Casimir bounds for Fe₇ as a sulfide-bridged trigonal prism with one end capped

Site 1 is Fe²⁺ (s = 2); sites 2…7 are Fe³⁺ (s = 5/2). H = Σ J Sᵢ·Sⱼ over 12 bonds (model values, cm⁻¹):
J = 400 on 2–3, 2–4, 3–4
J = 300 on 2–5, 3–6, 4–7, 5–6, 5–7, 6–7
J = 200 on 1–2, 1–3, 1–4
Bound E₀, the lowest of its 233,280 energies, by splitting H into solvable pieces.

Bounds are rounded outwards (lower ones down, upper ones up). Gaps, the slack and its shares come from the printed numbers.

If H is a sum of pieces, E₀ is at least the sum of their lowest eigenvalues. S(A) sums the spins on the sites A, so S(A)² = Σ s(s+1) + 2Σ Sᵢ·Sⱼ. Two such spins of sizes a and b, coupled to c (written a ⊗ b → c), have S(A)·S(B) = [c(c+1) − a(a+1) − b(b+1)]/2. Images are under the 6 symmetries generated by (3 4)(6 7) and (2 3)(5 6).

Minimizing each bond, E₀ ≥ −3×200×2×(5/2 + 1) − 3×400×(5/2)×(5/2 + 1) − 6×300×(5/2)×(5/2 + 1) = −30450. That would need S₂·S(1,3,4,5) = −7 − 3×8.75 = −33.25, below its minimum −26.25.

A star is a site with some of its neighbours. A linear program shares the couplings among stars:
  150 S₂·S(1,3,4,5) ≥ −150×(5/2)×(19/2 + 1) = −3937.5; likewise S₃·S(1,2,4,6) and S₄·S(1,2,3,7)
  50 S₂·S(1,3,4) ≥ −50×(5/2)×(7 + 1) = −1000; likewise S₃·S(1,2,4) and S₄·S(1,2,3)
  150 S₅·S(2,6,7) ≥ −150×(5/2)×(15/2 + 1) = −3187.5; likewise S₆·S(3,5,7) and S₇·S(4,5,6)
Pairs in several pieces get their full J: 150 + 50 = 200 on 1–2; 2×150 + 2×50 = 400 on 2–3; 2×150 = 300 on 2–5, 5–6 (and pairs equivalent by symmetry). So E₀ ≥ −3×3937.5 − 3×1000 − 3×3187.5 = −24375. No weights do better: ⟨Sᵢ·Sⱼ⟩ = −5 on 1–2, 1–3, 1–4; −7.5 on 2–3, 2–4, 3–4, 5–6, 5–7, 6–7; −6.25 on 2–5, 3–6, 4–7 obeys all such inequalities at this energy. But it makes S(1,2,3,4)² = 32.25 + 2×(−3×5 − 3×7.5) = −42.75, below its minimum 0.75.

Adding triangles and tetrahedra:
  100 S(1,2,3,4)² ≥ 100×(1/2)×(3/2) = 75
  100 S(2,3,4)² ≥ 100×(1/2)×(3/2) = 75
  150 S(5,6,7)² ≥ 150×(1/2)×(3/2) = 112.5
  300 S₂·S₅ ≥ −300×(5/2)×(5/2 + 1) = −2625; likewise S₃·S₆ and S₄·S₇
Pairs in several pieces get their full J: 2×200 = 400 on 2–3 (and pairs equivalent by symmetry). Subtract the squares' s(s+1) terms, 100×6 + 1050×8.75 = 9787.5. So E₀ ≥ 75 + 75 + 112.5 − 3×2625 − 9787.5 = −17400. Bicliques such as S(1,2)·S(3,4) gain nothing.

S(A)², S(B)² and S(A)·S(B) commute, so mixed pieces are solvable too, bonded or not:
  88 S₂·S(1,3,4,5) + 17 S(1,3,4,5)² is least at 5/2 ⊗ 11/2 → 3: 88×(−16.25) + 17×35.75 = −822.25 [3 images]
  69 S₂·S(3,4,5) + 15 S(3,4,5)² is least at 5/2 ⊗ 11/2 → 3: 69×(−16.25) + 15×35.75 = −585 [3 images]
  −34 S₅·S(1,3,4) + 11 S(1,3,4)² is least at 5/2 ⊗ 3 → 11/2: −34×7.5 + 11×12 = −123 [3 images]
  97 S₅·S(2,6,7) + 22 S(2,6,7)² is least at 5/2 ⊗ 11/2 → 3: 97×(−16.25) + 22×35.75 = −789.75 [3 images]
  −74 S₂·S(6,7) + 31 S(6,7)² is least at 5/2 ⊗ 2 → 9/2: −74×5 + 31×6 = −184 [3 images]
  46 S₂·S₅ ≥ −46×(5/2)×(5/2 + 1) = −402.5; likewise S₃·S₆ and S₄·S₇
Pairs in several pieces get their full J: 88 + 2×34 + 2×22 = 200 on 1–2; 34 − 34 = 0 on 1–5; 2×88 + 2×69 + 34 + 30 + 22 = 400 on 2–3; 97 + 88 + 69 + 46 = 300 on 2–5; 44 + 34 + 30 − 34 − 74 = 0 on 2–6; 2×97 + 62 + 44 = 300 on 5–6 (and pairs equivalent by symmetry). Subtract the squares' s(s+1) terms, 738×8.75 + 84×6 = 6961.5. So E₀ ≥ −3×822.25 − 3×585 − 3×123 − 3×789.75 − 3×184 − 3×402.5 − 6961.5 = −15681.

Any state's mean energy bounds E₀ from above. A collinear state with 3, 4, 5 down frustrates 1–2, 3–4, 6–7 and gives −2×2500 − 5×1875 − 2×1000 + 1000 + 1875 + 2500 = −11000. In a coupled state Sᵢ acts as gᵢS(A) (projection theorem), with g = 1 at first. Joining A to B adds the energy K times the product S(A)·S(B), where K = Σ J gᵢgⱼ over the bonds between them:
  Align S(1,6) to 9/2: g = 4/9 for s = 2 and 5/9 for s = 5/2.
  Align S(2,7) to 5: g = 1/2.
  S(2,7) with S₄, 5 ⊗ 5/2 → 5/2: product (8.75 − 30 − 8.75)/2 = −15, K = 400×(1/2) + 300×(1/2) = 350, energy −5250; g scales by (30 − 15)/8.75 = 12/7 and −5/7.
  S(1,6) with S₃, 9/2 ⊗ 5/2 → 2: product (6 − 24.75 − 8.75)/2 = −13.75, K = 200×(4/9) + 300×(5/9) = 2300/9, energy −31625/9; g scales by (24.75 − 13.75)/6 = 11/6 and −5/6.
  S(2,4,7) with S₅, 5/2 ⊗ 5/2 → 1: product (2 − 8.75 − 8.75)/2 = −7.75, K = 2×300×(6/7) = 3600/7, energy −27900/7; g scales by 1/2 and 1/2.
  S(1,3,6) with S(2,4,5,7), 2 ⊗ 1 → 1: product (2 − 6 − 2)/2 = −3, K = 200×(3/7)×(22/27) + 200×(−5/14)×(22/27) + 400×(−5/6)×(3/7) + 400×(−5/6)×(−5/14) + 300×(1/2)×(55/54) + 300×(3/7)×(55/54) = 51325/189, energy −51325/63.
So E₀ ≤ −5250 − 31625/9 − 27900/7 − 51325/63 = −94950/7, with S = 1.

method | certified E₀ | relative gap to −14836
12 bonds | ≥ −30450 | 105%
+ 49 stars | ≥ −24375 | 64%
+ 6 triangles and tetrahedra | ≥ −17400 | 17%
+ 6 bicliques | ≥ −17400 | 17%
18 pieces as above | ≥ −15681 | 5.7%
best mixed pieces found (<0.1 s) | ≥ −15672 | 5.6%
SDP, ⟨O†O⟩ ≥ 0 for O linear in the spins (6 moments, <0.1 s) | ≥ −17315 | 17%
SDP, O quadratic (56 moments, <0.1 s) | ≥ −15201 | 2.5%
collinear | ≤ −11000 | 26%
coupled | ≤ −13564 | 8.6%
matrix-product state (80 multiplets kept, S = 2, 1 s) | ≤ −14836 | 0

Uncertified ⟨Sᵢ·Sⱼ⟩, averaged over images, in the matrix-product state (coupled state in brackets): −0.57 (−2.10) on 1–2, −3.69 (−2.44) on 2–3, −7.49 (−7.26) on 2–5, −3.69 (−3.16) on 5–6. The last split's slack, −14836 + 15681 = 845, divides among its pieces by how far their means in that state (from unrounded correlations) exceed their minima:
piece | mean | minimum | share with images
88 S₂·S(1,3,4,5) + 17 S(1,3,4,5)² | −748 | −822.25 | 26%
46 S₂·S₅ | −345 | −402.5 | 20%
−34 S₅·S(1,3,4) + 11 S(1,3,4)² | −76 | −123 | 17%
−74 S₂·S(6,7) + 31 S(6,7)² | −142 | −184 | 15%
97 S₅·S(2,6,7) + 22 S(2,6,7)² | −757 | −789.75 | 12%
69 S₂·S(3,4,5) + 15 S(3,4,5)² | −558 | −585 | 10%